The saturation field of a Heisenberg magnet on the infinite diamond-decorated square lattice

Site i has spin sᵢ and spin vector Sᵢ (ħ = 1), for which its name also stands. Letters name the sites of a cell, subscripts give the cell's coordinates, and H is the sum of h over all translations. When −BΣᵢ Sᵢᶻ is added, the fully polarized state is a ground state exactly when B ≥ B*. Enclose B* for
  (a) h = a₀₀·b₀₀ + a₀₀·c₀₀ + a₁₀·b₀₀ + a₁₀·c₀₀ + a₀₀·d₀₀ + a₀₀·f₀₀ + a₀₁·d₀₀ + a₀₁·f₀₀ + 2b₀₀·c₀₀ + 2d₀₀·f₀₀, with all spins 1/2
  (b) h = a₀₀·b₀₀ + a₀₀·c₀₀ + a₁₀·b₀₀ + a₁₀·c₀₀ + a₀₀·d₀₀ + a₀₀·f₀₀ + a₀₁·d₀₀ + a₀₁·f₀₀ + 2b₀₀·c₀₀ + 2d₀₀·f₀₀, with spin 1 on site a; 1/2 on sites b, c, d and f

(a) Put nᵢ = sᵢ − Sᵢᶻ ≥ 0 and let J be the couplings. Counted from the polarized state, the energy is Σ Jnᵢnⱼ + Σ (B − Σⱼ Jsⱼ)nᵢ plus the transverse exchange. With |A|² = A†A, that exchange is the cross part of W/2, where
  W = (1/4)|a₀₀⁺ + 4b₀₀⁺|² + (1/4)|a₀₀⁺ + 4c₀₀⁺|² + (1/4)|a₀₀⁺ + 4d₀₀⁺|² + (1/4)|a₀₀⁺ + 4f₀₀⁺|² + (1/2)|2b₀₀⁺ + 2c₀₀⁺ + a₁₀⁺|² + (1/2)|2d₀₀⁺ + 2f₀₀⁺ + a₀₁⁺|² + translates.
The rest of W is Σ κᵢSᵢ⁻Sᵢ⁺, and Sᵢ⁻Sᵢ⁺ = nᵢ(2sᵢ + 1 − nᵢ) ≤ 2sᵢnᵢ. Both W and Σ Jnᵢnⱼ are nonnegative and can be dropped. So no number of flips lowers the energy once B ≥ Σⱼ Jsⱼ + κᵢsᵢ at every site:
site | Σⱼ Jsⱼ | κᵢ | field
a | 4 | 1/4 + 1/4 + 1/4 + 1/4 + 1/2 + 1/2 = 2 | 5
b | 2 | 4 + 2 = 6 | 5
c | 2 | 4 + 2 = 6 | 5
d | 2 | 4 + 2 = 6 | 5
f | 2 | 4 + 2 = 6 | 5
So B* ≤ 5.

One magnon, made by Σ uᵢSᵢ⁻, lowers the energy if B < Σ Jsᵢsⱼ(uᵢ − uⱼ)²/Σ sᵢuᵢ². With u = (4, −1, −1, −1, −1) in every cell,
  B* ≥ [2·5²]/[(1/2)·4² + 2·1²] = 5. The bounds meet, so B* = 5.

(b) Now
  W = (1/4)|a₀₀⁺ + 4b₀₀⁺|² + (1/4)|a₀₀⁺ + 4c₀₀⁺|² + (1/4)|a₀₀⁺ + 4d₀₀⁺|² + (1/4)|a₀₀⁺ + 4f₀₀⁺|² + (1/2)|2b₀₀⁺ + 2c₀₀⁺ + a₁₀⁺|² + (1/2)|2d₀₀⁺ + 2f₀₀⁺ + a₀₁⁺|² + translates.
It is enough that B reach these fields:
site | Σⱼ Jsⱼ | κᵢ | field
a | 4 | 1/4 + 1/4 + 1/4 + 1/4 + 1/2 + 1/2 = 2 | 6
b | 3 | 4 + 2 = 6 | 6
c | 3 | 4 + 2 = 6 | 6
d | 3 | 4 + 2 = 6 | 6
f | 3 | 4 + 2 = 6 | 6
So B* ≤ 6.

With u = (2, −1, −1, −1, −1) in every cell,
  B* ≥ [4·3²]/[2² + 2·1²] = 6. The bounds meet, so B* = 6.